Rydberg blockade on an 11-site patch of the kagome lattice, at detuning Δ = 2

11 atoms sit on a triangular grid of spacing 1 (dots are empty):
 1   2   3   4   5   6
   .   7   .   8   .
 .   .   9  10   .   .
   .   .  11   .   .
A radius of 2.3 blockades 33 pairs. No such pair may be doubly excited. In units of half the Rabi frequency, H = −Σ σˣᵢ − Δk on the allowed configurations, where k counts excited atoms and Δ = 2. Bound the lowest energy E₀.

Bounds, including those on Hψ/ψ, ⟨k⟩ and the cliques' levels, are rounded outwards (lower ones down, upper ones up). Widths come from the printed bounds.

Keeping the blockade only inside the cliques {1,2,3}, {4,5,6}, {7…11} enlarges the space, which can only lower the energy. Each clique is then a superatom whose drive grows as √size, with lowest level −(2 + √(4 + 4×5))/2 > −3.45 and −(2 + √(4 + 4×3))/2 = −3, so E₀ ≥ −3.45 − 2×3 = −9.45.

Off-diagonal elements are ≤ 0, so E₀ ≥ min Hψ/ψ for any ψ > 0 (Barta). The N(k) configurations with k excitations leave at most F(k) atoms free to be excited. Take ψ = 0.86ᵏ. Then Hψ/ψ (last column) is lowest for an excited set that leaves the most free:
k | N | such a set | its free atoms | F | −k/0.86 − 2k − 0.86F ≥
0 | 1 | {} | {1…11} | 11 | −9.46
1 | 11 | {1} | {4,5,6,8,9,10,11} | 7 | −9.19
2 | 22 | {1,6} | {9,10,11} | 3 | −8.91
3 | 10 | {1,4,11} | {} | 0 | −9.49
So this ψ gives E₀ ≥ −9.49. From above, ψ = 1.4ᵏ weights the rows by N×1.96ᵏ ≈ 1, 21.6, 84.5, 75.3. The unrounded weights give ⟨k⟩ ≥ 2.283, so E₀ ≤ −(2 + 2/1.4)⟨k⟩ ≤ −7.82.

Now let ψ be any function of k. Barta gives E₀ ≥ −9.18 if every ratio r(k) = ψ(k+1)/ψ(k) has F(k)r(k) ≤ 9.18 − 2k − k/r(k−1). Rounding each down:
  r(0) = 9.18/11 → 0.834
  r(1) = (9.18 − 2 − 1/0.834)/7 → 0.854
  r(2) = (9.18 − 4 − 2/0.854)/3 → 0.946
and finally 9.18 − 6 − 3/0.946 ≈ 0.0088 ≥ 0. This is a tridiagonal eigenproblem with squared off-diagonals (k+1)F(k) = 11, 14, 9. Rayleigh's upper bound replaces F(k) by its mean (k+1)N(k+1)/N(k), giving 11, 2²×22/11 ≈ 8.00, 3²×10/22 ≈ 4.09.

Or each excited atom brings its own factor:
atoms | neighbours | factor | true occupation ≈
1, 6 | 1: {2,3,7} | 1.17 | 0.53
11 | 11: {7,8,9,10} | 1.09 | 0.53
2, 5 | 2: {1,3,4,7,9} | 0.93 | 0.17
9, 10 | 9: {2,3,4,7,8,10,11} | 0.88 | 0.11
3, 4 | 3: {1,2,4,5,7,8,9,10} | 0.77 | 0.05
7, 8 | 7: {1,2,3,4,8,9,10,11} | 0.25 | 0.004
Of the 44 configurations, none is worse than the first of these three:
  none excited, all free: −2×1.17 − 2×0.93 − 2×0.77 − 2×0.25 − 2×0.88 − 1.09 ≥ −9.090
  {5,7} excited, none free: −4 − 1/0.93 − 1/0.25 ≥ −9.076
  {1,4,11} excited, none free: −6 − 1/1.17 − 1/0.77 − 1/1.09 ≥ −9.071
So E₀ ≥ −9.090, against −9.49 with one factor.

Barta's and Rayleigh's bounds, each optimized separately, with parameters counted after symmetry and widths relative to the 2.3753 that driving provably gains below −6:
  ψ(k), from the two tridiagonal eigenvalues (3 parameters): [−9.1760, −7.9107], 53%
  a factor per excited atom (6 parameters): [−9.0741, −8.3293], 31%
  × a function of k (8 parameters): [−8.7419, −8.3352], 17%
  × a factor per free atom (12 parameters): [−8.4386, −8.3739], 2.7%
  × pair factors at distance 2 in the blockade graph (21 parameters): [−8.4047, −8.3748], 1.3%
  eigenvector (all 44 configurations): [−8.3754, −8.3753]

Eigenvectors also give E₀ ≥ −7.8173 at Δ = 1.75 and −8.9559 at 2.25. By concavity in Δ, the ground state's ⟨k⟩ lies between 4(8.3753 − 7.8173) = 2.232 and 4(8.9559 − 8.3753) = 2.3224. So a measurement finds one of the 10 maximum independent sets with probability ≥ ⟨k⟩ − 2 ≥ 0.232 (numerically 0.44).